Heat-bath dynamics of sequences of 3 letters with forbidden neighbours

Each site of an infinite chain holds one of a, b, c. There may be no string bb, bc, ca or cc. A configuration's weight has a factor 2 for each b and 3 for each c. At rate 1 each site is redrawn given all the others. Bound the generator's gap Δ in equilibrium.

All bounds are rounded outwards (lower ones down, upper ones up). The percentage width comes from the printed bounds, as does the percentage after “at least”, which is rounded down.

Minus the generator is H = Σhᵢ, with projectors hᵢ = 1 − (conditional average over site i). In each context, with a dot for that site, the odds of a:b:c are
1:2:0 in a·a
1:0:3 in a·b
Elsewhere its value is forced.
The moves connect all fillings of 3 or more sites, so only constants are invariant.

On 2 free sites (in parentheses) between fixed ones, the nonzero blocks of H are
a(aa,ab,ba,cb)a: [[16,−8,−8,0], [−4,13,0,−9], [−4,0,4,0], [0,−3,0,3]]/12, eigenvalues 0, 1/6, 1, 11/6
a(aa,ac,ba)b: [[17,−9,−8], [−3,3,0], [−4,0,4]]/12, characteristic polynomial x(2x² − 4x + 1), eigenvalues 0, (2 − √2)/2, (2 + √2)/2
a(aa,ba)c (and 2 more with this spectrum): [[2,−2], [−1,1]]/3, eigenvalues 0, 1

The transfer matrix on a, b, c is [[1,2,3], [1,0,0], [0,2,0]]. From x³ − x² − 2x − 6 = 0 its top eigenvalue is 2.629, with left vector (1, 1.629, 1.141) and right (1, 0.3804, 0.2894). Unrounded, these give P(aa) = 0.195, P(ab) = 0.148, P(ac) = 0.169, P(ba) = 0.318, P(cb) = 0.169, which add up to 1 before rounding.

Upper bounds. A test function Σₓe^(ikx)uₓ gives Δ ≤ f/S, its Dirichlet form over its variance, per site. Below, [w] is 1 where the string w occurs and 0 elsewhere. For u = [b] − [c] at k = 2π/3, f sums probability × rate × |change|² over one direction of each move that contributes: (c→a) 0.1694 × 1/4 × 1; a(b→a) 0.1484 × 1/3 × 1. S is the Fourier sum of the covariances at all distances, and both come from unrounded values. The best few distinct bounds from each length of string, with k the best multiple of π/2 or π/3 for each u:
u | mean | covariance at distance 0, 1, … | k | S | f | Δ ≤
[b] | 0.318 | 0.217, −0.101, −0.00902 | 2π/3 | 0.447 | 0.0495 | 0.111
[c] | 0.169 | 0.141, −0.0287, −0.0287 | 2π/3 | 0.280 | 0.0423 | 0.152
[a] − [b] | 0.195 | 0.793, −0.309, −0.0702 | 2π/3 | 1.62 | 0.240 | 0.149
[b] − [c] | 0.148 | 0.465, −0.191, −0.0350 | 2π/3 | 0.952 | 0.0918 | 0.0965
[ac] | 0.169 | 0.141, −0.0287, −0.0287 | 2π/3 | 0.280 | 0.0423 | 0.152
[ba] | 0.318 | 0.217, −0.101, −0.00902 | 2π/3 | 0.447 | 0.0495 | 0.111
[acb] | 0.169 | 0.141, −0.0287, −0.0287 | 2π/3 | 0.280 | 0.0423 | 0.152
[bac] | 0.105 | 0.0939, −0.0110, −0.0110 | 2π/3 | 0.188 | 0.0426 | 0.227
Optimizing u on 2, 3, 4, 5, 6 sites (2, 4, 8, 14, 26 parameters, 0.04 s) gives Δ ≤ 0.0668, 0.0495, 0.0478, 0.04722, 0.04703 at k = 11π/16.

Lower bounds. Let εₘ be the least nonzero level of m consecutive terms with the worst fixed boundary. Terms more than 1 apart commute, so their products are ≥ 0, and ‖h‖ ≤ 1. Squaring the block and adding its translates, as Knabe did, then gives Δ ≥ (mεₘ − 1)/(m − 1), which no length below makes positive. More flexibly, a semidefinite program makes Σᵢⱼhᵢhⱼ/(m − |i − j|) − γΣhᵢ/m + Y⊗1 − 1⊗Y ≥ 0 on the block, where Y acts on the excited states of m − 1 terms, within each class of strings that they connect. Over all translates Y cancels and only distant products are missing, so H² ≥ γH and Δ ≥ γ.
m | largest matrix | εₘ ≥ | that boundary | unknowns in Y | γ | seconds
2 | 4 | 1/6 | a…a | 2 | fails (≈ −0.61) | 0.02
3 | 7 | 0.0679 | a…a | 12 | fails (≈ −0.076) | 0.02
4 | 13 | 0.0679 | a…c | 54 | 0.0144 | 0.07
5 | 24 | 0.0646 | a…b | 206 | 0.0350 | 0.09
6 | 44 | 0.0575 | a…a | 740 | 0.0428 | 0.4
7 | 81 | 0.0556 | a…b | 2586 | 0.0458 | 5
8 | 149 | 0.0555 | a…a | 8896 | 0.04639 | 104
9 | 274 | 0.0530 | a…a | – | not run | 0.1

What mattered at m = 6. Each version of that inequality is limited by a worst block state (uncertified), whose products at distance 0, 1, … add up to about the best γ, in units of its energy. With Y = 0 it has 14, 33, 16, 12, 18, 7% of its energy on successive terms, whereas Y forces equal shares.
version | % of its energy in the leading contexts | products by distance | γ
Y = 0 | a·a: 73, a·b: 27 | 1.000, −1.243, 0.143, 0.003, 0.001, 0.0001 | none
no products beyond distance 1 | a·a: 72, a·b: 28 | 1.000, −1.199 | none
full | a·a: 68, a·b: 32 | 1.0000, −1.0898, 0.1236, 0.0069, 0.0017, 0.0004 | 0.0428

So 0.04639 ≤ Δ ≤ 0.04703, a width of 1.4% of the upper bound. The level ε₉ exceeds Δ by at least 12%.